Replacing the long-range repulsion in a 10-dot piece of the triangular lattice by a short-range lower bound

The dots, with one orbital each, lie on a triangular grid:

   1
 2   3       4
   5   6   7   8
     9  10

The 16 nearest-neighbour bonds are 1–2–3, 5–6–7–8, 9–10, 1–3, 2–5, 3–5, 3–6, 4–7, 4–8, 5–9, 6–9, 6–10 and 7–10. The Hamiltonian is H = −t Σ hᵢⱼ + U Σ nᵢ↑nᵢ↓ + Σ Vᵢⱼnᵢnⱼ, where hᵢⱼ = Σσ (c†ᵢσ cⱼσ + h.c.) hops along a bond. Here t = 1 and U = 20, so energies are in units of t. The last sum has each pair of dots once. At r spacings apart, Vᵢⱼ is 4/r rounded to 0.01.

E₀ is the lowest energy of this finite extended Hubbard model with three electrons. How much of the repulsion can a short-range model keep, while staying below it as an operator?

Bounds are rounded outwards (lower ones down, upper ones up), and the uniform repulsion W is rounded down. Errors come from the printed numbers.

Up to one-body terms the repulsion is ½Σᵢⱼ Vᵢⱼnᵢnⱼ, with Vᵢᵢ = U. Some of its rows are:
dot 1: 20.00, 4.00, 4.00, 1.51, 2.31, 2.00, 1.51, 1.15, 1.51, 1.33
dot 2: 4.00, 20.00, 4.00, 1.33, 4.00, 2.31, 1.51, 1.11, 2.00, 1.51
dot 3: 4.00, 4.00, 20.00, 2.00, 4.00, 4.00, 2.31, 1.51, 2.31, 2.00
dot 4: 1.51, 1.33, 2.00, 20.00, 1.51, 2.31, 4.00, 4.00, 1.51, 2.00
dot 5: 2.31, 4.00, 4.00, 1.51, 20.00, 4.00, 2.00, 1.33, 4.00, 2.31
dot 6: 2.00, 2.31, 4.00, 2.31, 4.00, 20.00, 4.00, 2.00, 4.00, 4.00
dot 7: 1.51, 1.51, 2.31, 4.00, 2.00, 4.00, 20.00, 4.00, 2.31, 4.00
dot 8: 1.15, 1.11, 1.51, 4.00, 1.33, 2.00, 4.00, 20.00, 1.51, 2.31

Put xᵢ = nᵢ − ρᵢ, with ρ = (0.34, 0.35, 0.25, 0.35, 0.24, 0.25, 0.21, 0.45, 0.34, 0.22) rounded from the density of H's numerical ground state, so that Σxᵢ = 0; all eigenvalues below are on such neutral vectors. If V − W is positive semidefinite on them, dropping ½x·(V − W)x can only lower the energy. This is Onsager's argument, and it leaves the repulsion W and a one-body potential. The simpler model's ground state, tried in the full H, also gives an upper bound. A uniform on-site W can be as large as V's least eigenvalue, 14.573, whose charge pattern is (0.17, 0.01, −0.42, 0.14, 0.15, 0.53, −0.51, 0.13, −0.39, 0.20). With W = 14.57, the dropped term's mean in H's numerical ground state is spread over V's eigenvectors as follows.

eigenvalue v | ⟨x²⟩ along it | ½(v − 14.57)⟨x²⟩
14.573 | 0.2641 | 0.0004
14.709 | 0.2727 | 0.019
15.129 | 0.2545 | 0.071
15.839 | 0.3665 | 0.233
16.149 | 0.3116 | 0.246
17.071 | 0.2482 | 0.310
17.425 | 0.2099 | 0.300
21.403 | 0.0888 | 0.303
24.438 | 0.0448 | 0.221

A small semidefinite program then chooses, for each of two ranges, a W that is positive semidefinite on neutral vectors and makes that mean nearly least, and V − W ⪰ 0 is checked exactly after rounding. The table has each entry where some W isn't 0.

dot or pair | V | W on-site | W up to one bond
1 | 20.00 | 15.32 | 18.26
2 | 20.00 | 15.47 | 17.53
3 | 20.00 | 14.67 | 17.22
4 | 20.00 | 15.70 | 16.89
5 | 20.00 | 13.56 | 16.41
6 | 20.00 | 14.46 | 16.93
7 | 20.00 | 14.21 | 15.94
8 | 20.00 | 16.03 | 17.01
9 | 20.00 | 14.60 | 17.65
10 | 20.00 | 15.01 | 17.21
1–2 | 4.00 | 0 | 2.07
1–3 | 4.00 | 0 | 1.94
2–3 | 4.00 | 0 | 1.64
2–5 | 4.00 | 0 | 1.17
3–5 | 4.00 | 0 | 1.06
3–6 | 4.00 | 0 | 1.17
4–7 | 4.00 | 0 | 0.75
4–8 | 4.00 | 0 | 1.27
5–6 | 4.00 | 0 | 1.04
5–9 | 4.00 | 0 | 1.28
6–7 | 4.00 | 0 | 1.10
6–9 | 4.00 | 0 | 1.41
6–10 | 4.00 | 0 | 1.52
7–8 | 4.00 | 0 | 0.76
7–10 | 4.00 | 0 | 1.04
9–10 | 4.00 | 0 | 1.78

Each interacting model's energy is certified by Cholesky factorization in every spin sector, in about 0.02 s. The best determinant found gives −1.350, which is 0.357 above the last row's upper bound. Errors are measured from that bound, as shares of this correlation energy.

W | largest eigenvalue of V − W | dropped term's mean in H's state | Σ⟨nᵢ↑nᵢ↓⟩ in the simpler model | E₀ ≥ | E₀ ≤ | lower bound's error
none (Hartree) | 24.44 | 16.719 | 0.26 | −21.083 | 3.609 | 5427%
uniform on-site | 9.87 | 1.703 | 0.01 | −3.569 | −1.474 | 522%
on-site | 9.37 | 1.290 | 0.02 | −3.188 | −1.434 | 415%
up to one bond | 4.71 | 0.334 | 0.01 | −2.058 | −1.689 | 98%
all of V | 0.00 | 0.000 | 0.01 | −1.708 | −1.707 | –

Cutting V off in the fluctuations x, while keeping the one-body potential, isn't safe. Taking U alone or U and the bonds' Vᵢⱼ as W leaves least eigenvalues of −5.43 and −5.50 in V − W, and gives energies of about 2.047 and −1.648, both above E₀.